Stability against breakup of charges (−1, +4, −1, −1) of masses (10, 3, 1, 1) in a plane

Four point charges move in a continuous plane, with H = Σ pᵢ²/2mᵢ + Σᵢ<ⱼ qᵢqⱼ/rᵢⱼ and ħ = 1. Particles 1 to 4 have charges −1, +4, −1, −1 and masses 10, 3, 1, 1. E is the bottom of the spectrum, at zero total momentum, with identical particles symmetric in space. Labels such as 12 name groups of particles. Is there a bound state, and by how much?

All bounds are rounded outwards (lower ones down, upper ones up). Percentages come from the printed numbers and, except the first trial function's, are rounded down.

By the HVZ theorem the continuum starts at the lowest breakup into two fragments. A trial energy proves binding only against lower bounds on those. A fragment with no attraction counts as 0, and a pair with attraction −g/r and ν = 1/mᵢ + 1/mⱼ has −2g²/ν. Triples are bounded below by a verified local energy (Barta) or by their pairs. Upper bounds come from Gaussians or from their own breakups. Rounded outwards:
12: g = 4, ν = 13/30, energy [−73.847, −73.846]
23, 24: g = 4, ν = 4/3, energy −24
123, 124: [−90.431, −90.079], at least 21% below its pair 12
234: [−41.657, −41.546], at least 73% below its pair 23

The breakups, up to symmetry, are:
fragments | their charges | energy
123 + 4 | +2, −1 | [−90.431, −90.079]
12 + 34 | +3, −2 | [−73.847, −73.846]
234 + 1 | +2, −1 | [−41.657, −41.546]
13 + 24 | −2, +3 | −24
134 + 2 | −3, +4 | 0
The lowest is 123 + 4. If the lowest breakup has oppositely charged fragments, their 1/r tail binds them. Here every breakup is of that type. So the system is bound whatever a trial function gives.

A first trial function is exp(−Σ aᵢⱼrᵢⱼ²), with a₁₂ = 130, a₂₃ = a₂₄ = 6.5 and the rest zero. Its kinetic energy is Σaν ≈ (130 × 13/30 + 2 × 6.5 × 4/3) ≈ 73.7. Each ⟨1/r⟩ is √(2π/Ω), where Ω is the pair's resistance in a network of conductances aᵢⱼ: Ω₁₂ = 0.007692, Ω₁₃ = Ω₁₄ = 0.1615, Ω₂₃ = Ω₂₄ = 0.1538, Ω₃₄ = 0.3077. The potential energy is −4 × 28.58 + 2 × 6.237 − 8 × 6.392 + 4.519 ≈ −148.5. The total, about −74.8, is 17% short of −90.431.

Sums of such Gaussians, symmetrized and with every aᵢⱼ locally optimized as a random search adds terms, under a growing cap on their widths, give in ball arithmetic the upper bounds U. Margins are relative, and rounded down.
Gaussians | U | margin below −90.431 | below −90.079 (no proof) | seconds
1 | −79.9 | −11.7% | −11.4% | 0.02
3 | −95.2 | 5.27% | 5.68% | 0.07
8 | −99.7 | 10.2% | 10.6% | 0.2
20 | −100.390 | 11.0% | 11.4% | 0.9
60 | −100.508 | 11.1% | 11.5% | 2.5
200 | −100.516 | 11.1% | 11.5% | 8.8

U first passes −90.431 with three Gaussians. The system is bound, by at least 10.0. A separate splitting of H into triples gives E ≥ −101.70, so the binding energy is at most 11.7.

In the last trial state (⟨1/r⟩ is rounded so as to raise the energy, and ⟨r⟩ is uncertified):
pairs | qᵢqⱼ | ⟨1/r⟩ | ⟨r⟩ | ⟨r⟩ of the pair alone
12 | −4 | 36.841 | 0.0543 | 0.0542
13, 14 | +1 | 8.7162 | 0.217 | –
23, 24 | −4 | 9.5482 | 0.215 | 0.167
34 | +1 | 5.2886 | 0.319 | –